Sturmian bounds for HeH₅⁶⁺ as a piece of the triangular lattice

Nuclei 1–6, of charges 1, 1, 1, 2, 1, 1, are fixed in the xy plane at (0,1), (1,2), (2,1), (3,0), (5,0) and (6,1), with x in units of 0.6 and y in units of 0.6√3. An electron in ℝ³, at distances r₁, …, r₆ from them, has H = −½Δ − 1/r₁ − 1/r₂ − 1/r₃ − 2/r₄ − 1/r₅ − 1/r₆ in atomic units. We enclose its ground energy E.

Bounds are rounded outwards (lower ones down, upper ones up), and the ratios Mv/v up for E's lower bound and down for its upper one. Gaps and percentages of −E come from the printed bounds.

The point group is Cs, and no two sites are equivalent. The table gives the distances Rᵢⱼ, the potential of the other charges Zⱼ, and ⟨H⟩ (rounded up) in each nucleus's own 1s orbital. Distances, overlaps and matrices are shown rounded, but used unrounded.
site | to 1 | to 2 | to 3 | to 4 | to 5 | to 6 | Σ Zⱼ/Rᵢⱼ | 1s energy
1 | 0 | 1.2 | 1.2 | 2.08 | 3.17 | 3.6 | 3.22 | −3.33
2 | 1.2 | 0 | 1.2 | 2.4 | 3.17 | 3.17 | 3.13 | −3.26
3 | 1.2 | 1.2 | 0 | 1.2 | 2.08 | 2.4 | 4.23 | −4.03
4 | 2.08 | 2.4 | 1.2 | 0 | 1.2 | 2.08 | 3.05 | −4.99
5 | 3.17 | 3.17 | 2.08 | 1.2 | 0 | 1.2 | 3.61 | −3.58
6 | 3.6 | 3.17 | 2.4 | 2.08 | 1.2 | 0 | 2.80 | −3.07
Site 4 gives E ≤ −4.99, and merging all 7 units of charge gives E ≥ −24.5.

In the inner product of −½Δ + k²/2, k/rᵢ = Σₙ Pᵢₙ/n, where Pᵢₙ projects on the n² Sturmians of shell n about site i (hydrogen orbitals, all with exponent k). So H ≥ −k²/2 exactly when K = Σ ZᵢPᵢₙ/n is at most k (Birman–Schwinger). Past shell N, replacing 1/n by 1/(N+1) raises K and gives a lower bound on E, while replacing it by 0 gives an upper bound. As Σₙ Pᵢₙ = 1, either leaves a finite matrix.

For N = 1, K ≤ 3.5 + ½Σ ZᵢPᵢ₁, and that sum's nonzero eigenvalues are those of Mᵢⱼ = S(Rᵢⱼ)Zⱼ, with the overlap S(R) = (1+kR)e^(−kR). For a positive v, the top one lies between the least and greatest (Mv)ᵢ/vᵢ (Collatz–Wielandt). At k = 4.6, S(1.2) = 0.026, S(2.08) = 0.00074 and the rest are under 0.0005. Here are M and a v:
M | 1 | 2 | 3 | 4 | 5 | 6 | v | Mv/v
1 | 1 | 0.026 | 0.026 | 0.001 | <0.001 | <0.001 | 1 | 1.054
2 | 0.026 | 1 | 0.026 | <0.001 | <0.001 | <0.001 | 1 | 1.053
3 | 0.026 | 0.026 | 1 | 0.052 | 0.001 | <0.001 | 1 | 1.106
4 | 0.001 | <0.001 | 0.026 | 2 | 0.026 | 0.001 | 1 | 2.054
5 | <0.001 | <0.001 | 0.001 | 0.052 | 1 | 0.026 | 1 | 1.080
6 | <0.001 | <0.001 | <0.001 | 0.001 | 0.026 | 1 | 1 | 1.028
So K ≤ 3.5 + 2.054/2 ≤ 4.6, and E ≥ −10.58.
For the upper bound, K ≥ Σ ZᵢPᵢ₁. At k = 2.25, S(1.2) = 0.249, S(2.08) = 0.053, S(2.4) = 0.029, S(3.17) = 0.0064 and S(3.6) = 0.0028. Here are M and a v:
M | 1 | 2 | 3 | 4 | 5 | 6 | v | Mv/v
1 | 1 | 0.249 | 0.249 | 0.106 | 0.006 | 0.003 | 5 | 2.340
2 | 0.249 | 1 | 0.249 | 0.058 | 0.006 | 0.006 | 4 | 2.442
3 | 0.249 | 0.249 | 1 | 0.497 | 0.053 | 0.029 | 12 | 2.280
4 | 0.053 | 0.029 | 0.249 | 2 | 0.249 | 0.053 | 25 | 2.252
5 | 0.006 | 0.006 | 0.053 | 0.497 | 1 | 0.249 | 11 | 2.283
6 | 0.003 | 0.006 | 0.029 | 0.106 | 0.249 | 1 | 4 | 2.441
So K reaches 2.252 ≥ 2.25, and E ≤ −2.53125.

More shells, with k tuned, give these bounds in interval arithmetic. Only functions invariant under Cs are needed, as the ground state is positive.
N | functions | tail 7/(N+1) | lower | upper | gap/(−E) | time
1 | 6 | 7/2 | −10.2 | −2.5 | 150% | 40 ms
2 | 24 | 7/3 | −6.86 | −3.39 | 68% | 30 ms
3 | 60 | 7/4 | −5.77 | −4.13 | 32% | 40 ms
4 | 120 | 7/5 | −5.40 | −4.63 | 15% | 50 ms
6 | 336 | 1 | −5.22 | −5.02 | 3.9% | 0.1 s
8 | 720 | 7/9 | −5.180 | −5.095 | 1.7% | 0.8 s
11 | 1716 | 7/12 | −5.161 | −5.125 | 0.70% | 4.5 s
From N = 6 to 11 the gap falls like N^−2.8. The upper bound passes site 4's −4.99 by N = 6. An uncertified Ritz calculation in 303 Gaussians gives −5.147.

A cut only misprices the weight beyond it. Here, uncertified, are the N = 11 trial state's weights ⟨Pᵢₙ⟩ in percent, the Gaussians' ⟨1/rᵢ⟩ = −∂E/∂Zᵢ, and the same derivative of the N = 2 lower bound.
site | n=1 | 2 | 3 | 4 | 5 | 6 | 7 | n>7 | ⟨1/rᵢ⟩ | at N=2
1 | 1.2 | 5.6 | 16.5 | 27.0 | 23.7 | 10.9 | 4.8 | 10.3 | 0.531 | 1.17
2 | 0.7 | 3.6 | 11.6 | 21.9 | 25.1 | 16.1 | 6.6 | 14.4 | 0.475 | 1.17
3 | 15.3 | 28.8 | 32.5 | 13.9 | 3.7 | 1.8 | 1.0 | 3.0 | 0.990 | 1.26
4 | 71.0 | 21.8 | 5.2 | 1.5 | 0.3 | 0.1 | <0.1 | 0.1 | 1.88 | 3.47
5 | 7.3 | 23.2 | 35.8 | 21.0 | 5.7 | 2.3 | 1.3 | 3.4 | 0.835 | 1.25
6 | 0.5 | 3.7 | 14.6 | 29.2 | 26.8 | 10.5 | 4.5 | 10.2 | 0.507 | 1.17
So ⟨−½Δ⟩ ≈ −5.147 + 0.531 + 0.475 + 0.990 + 2×1.88 + 0.835 + 0.507 ≈ 2.0. Cutting only some sites from 8 shells to 2 drops the lower bound from −5.180 to −5.508 for {2} (6.4% of −E), −5.467 for {6} (5.6%), −5.463 for {1} (5.5%), −5.292 for {5} (2.2%), −5.270 for {3} (1.8%) and −5.192 for {4} (0.23%).

Changing the charge of {6}, at N = 8:
charge | E
0.25 | [−4.802, −4.730]
0.5 | [−4.927, −4.850]
0.75 | [−5.052, −4.972]
1 | [−5.180, −5.095]
1.25 | [−5.309, −5.221]
1.5 | [−5.441, −5.350]
E is concave in it, with slope −⟨1/r₆⟩. So the chords from 1 to 0.25 and 1.5 prove 0.39 ≤ ⟨1/r₆⟩ ≤ 0.692.